Testing the textbook uncertainty estimate for a Coulomb-plus-quartic potential in three dimensions

(a) A particle in three dimensions has H = −∇² + V with V = r⁴/2 − 2/r (ħ²/2m = 1). E₀ is its lowest energy. The kinetic energy here is at least (9/4)/⟨r²⟩. Let C be the minimum over s > 0 of F = 9/(4s²) + V(s). Prove or refute the claim E₀ ≥ C.
(b) As in (a), with V = r⁴/2 − 10/r.
(c) As in (a), with V = r⁴/2 − 16/r.

Bounds, including those on C, are rounded outwards (lower ones down, upper ones up). Gaps and percentages come from the rounded numbers as printed.

(a) The ground state has no node, so work among radial states. Here ∇²ψ = ψ″ + 2ψ′/r, with weight r².

Jensen's inequality would settle it if V were convex in r², but −2/r is concave in it. Here F = s⁴/2 − 2/s + 9/(4s²), and
  s²(F − 18/25) = s⁶/2 − 18s²/25 − 2s + 9/4 = s(s − 1)²(s³/2 + s² + 3s/2 + 2) + (16/9)(s − 9/8)² + s²/450 ≥ 0
while F(1) = 1/2 − 2 + 9/4 = 3/4 = 0.75. So C is at most that, and at least 18/25 = 0.72.

The state ψ = e^(−a²r²/2) has ⟨rⁿ⁺²⟩/⟨rⁿ⟩ = (n + 3)/(2a²) and ⟨r⟩ = 2/(√π·a), and kinetic energy 3a²/2. So ⟨H⟩ = 3a²/2 + 15/(8a⁴) − 4a/√π, which has a minimum near a = 1.34, and a = 4/3 gives E₀ ≤ 8/3 + 1215/2048 − 16/(3√π) < 0.251. That is less than C, so the claim is false.

A valid lower bound. For real W(r), integrating ‖ψ′ + Wψ‖² by parts gives H = A†A + U, with A = d/dr + W and U = V + div W − W², where div W = W′ + 2W/r (it is enough to treat ψ that vanish near r = 0). As A†A ≥ 0, E₀ ≥ inf U, and a number lies under U if the difference can be written with no negative term. With W = a, U = r⁴/2 − a² + (2a − 2)/r, and inf U is largest near a = 1.29. For W = 3/2,
  div W = 3/r and W² = 9/4
  U = r⁴/2 − 9/4 + 1/r
  r(U + 17/20) = r⁵/2 − 7r/5 + 1 = (r − 4/5)²(r³/2 + 4r²/5 + 24r/25 + 3/125) + (r − 247/250)² + 531/62500 ≥ 0
so E₀ ≥ −17/20 = −0.85.

So −0.850 ≤ E₀ ≤ 0.251, a gap of 39% of the kinetic energy (2.81). Numerically (uncertified) E₀ ≈ 0.1770. On the same scale the lower bound misses it by 37%, and the upper by 2.6%. C ≈ 0.7418 lies above the numerical E₀ by 20% of that scale.

(b) Jensen's inequality would settle it if V were convex in r², but −10/r is concave in it. Here F = s⁴/2 − 10/s + 9/(4s²), and
  s²(F + 100/9) = s⁶/2 + 100s²/9 − 10s + 9/4 = (100/9)(s − 9/20)² + s⁶/2 ≥ 0
while F(1/2) = 1/32 − 20 + 9 = −351/32 < −10.9687. So C is at most that, and at least −100/9 > −11.1112.

The state ψ = e^(−ar) has ⟨rⁿ⁺¹⟩/⟨rⁿ⟩ = (n + 3)/(2a), and kinetic energy a². So ⟨H⟩ = a² + 45/(4a⁴) − 10a, which has a minimum near a = 5.01, and a = 5 gives E₀ ≤ 25 + 9/500 − 50 = −12491/500 = −24.982. That is less than C, so the claim is false.

A valid lower bound. With W = a, U = r⁴/2 − a² + (2a − 10)/r, and inf U is largest near a = 5.00. For W = 5,
  div W = 10/r and W² = 25
  U = r⁴/2 − 25
  U + 25 = r⁴/2 ≥ 0
so E₀ ≥ −25.

So −25.0000 ≤ E₀ ≤ −24.9820, a gap of 0.072% of the kinetic energy (25.1). Numerically (uncertified) E₀ ≈ −24.98221. On the same scale the lower bound misses it by 0.071%, and the upper by 0.00084%. C ≈ −11.09076 lies above the numerical E₀ by 55% of that scale.

(c) Jensen's inequality would settle it if V were convex in r², but −16/r is concave in it. Here F = s⁴/2 − 16/s + 9/(4s²), and
  s²(F + 57/2) = s⁶/2 + 57s²/2 − 16s + 9/4 = (256/9)(s − 9/32)² + s⁶/2 + s²/18 ≥ 0
while F(1/4) = 1/512 − 64 + 36 = −14335/512 < −27.99804. So C is at most that, and at least −57/2 = −28.5.

The state ψ = e^(−ar) has ⟨rⁿ⁺¹⟩/⟨rⁿ⟩ = (n + 3)/(2a), and kinetic energy a². So ⟨H⟩ = a² + 45/(4a⁴) − 16a, which has a minimum near a = 8.00, and a = 8 gives E₀ ≤ 64 + 45/16384 − 128 < −63.99725. That is less than C, so the claim is false.

A valid lower bound. With W = a, U = r⁴/2 − a² + (2a − 16)/r, and inf U is largest near a = 8.00. For W = 8,
  div W = 16/r and W² = 64
  U = r⁴/2 − 64
  U + 64 = r⁴/2 ≥ 0
so E₀ ≥ −64.

So −64.00000 ≤ E₀ ≤ −63.99725, a gap of 0.0043% of the kinetic energy (64.0). Numerically (uncertified) E₀ ≈ −63.997255. On the same scale the lower bound misses it by 0.0043%, and the upper by under 0.0001%. C ≈ −28.441317 lies above the numerical E₀ by 56% of that scale.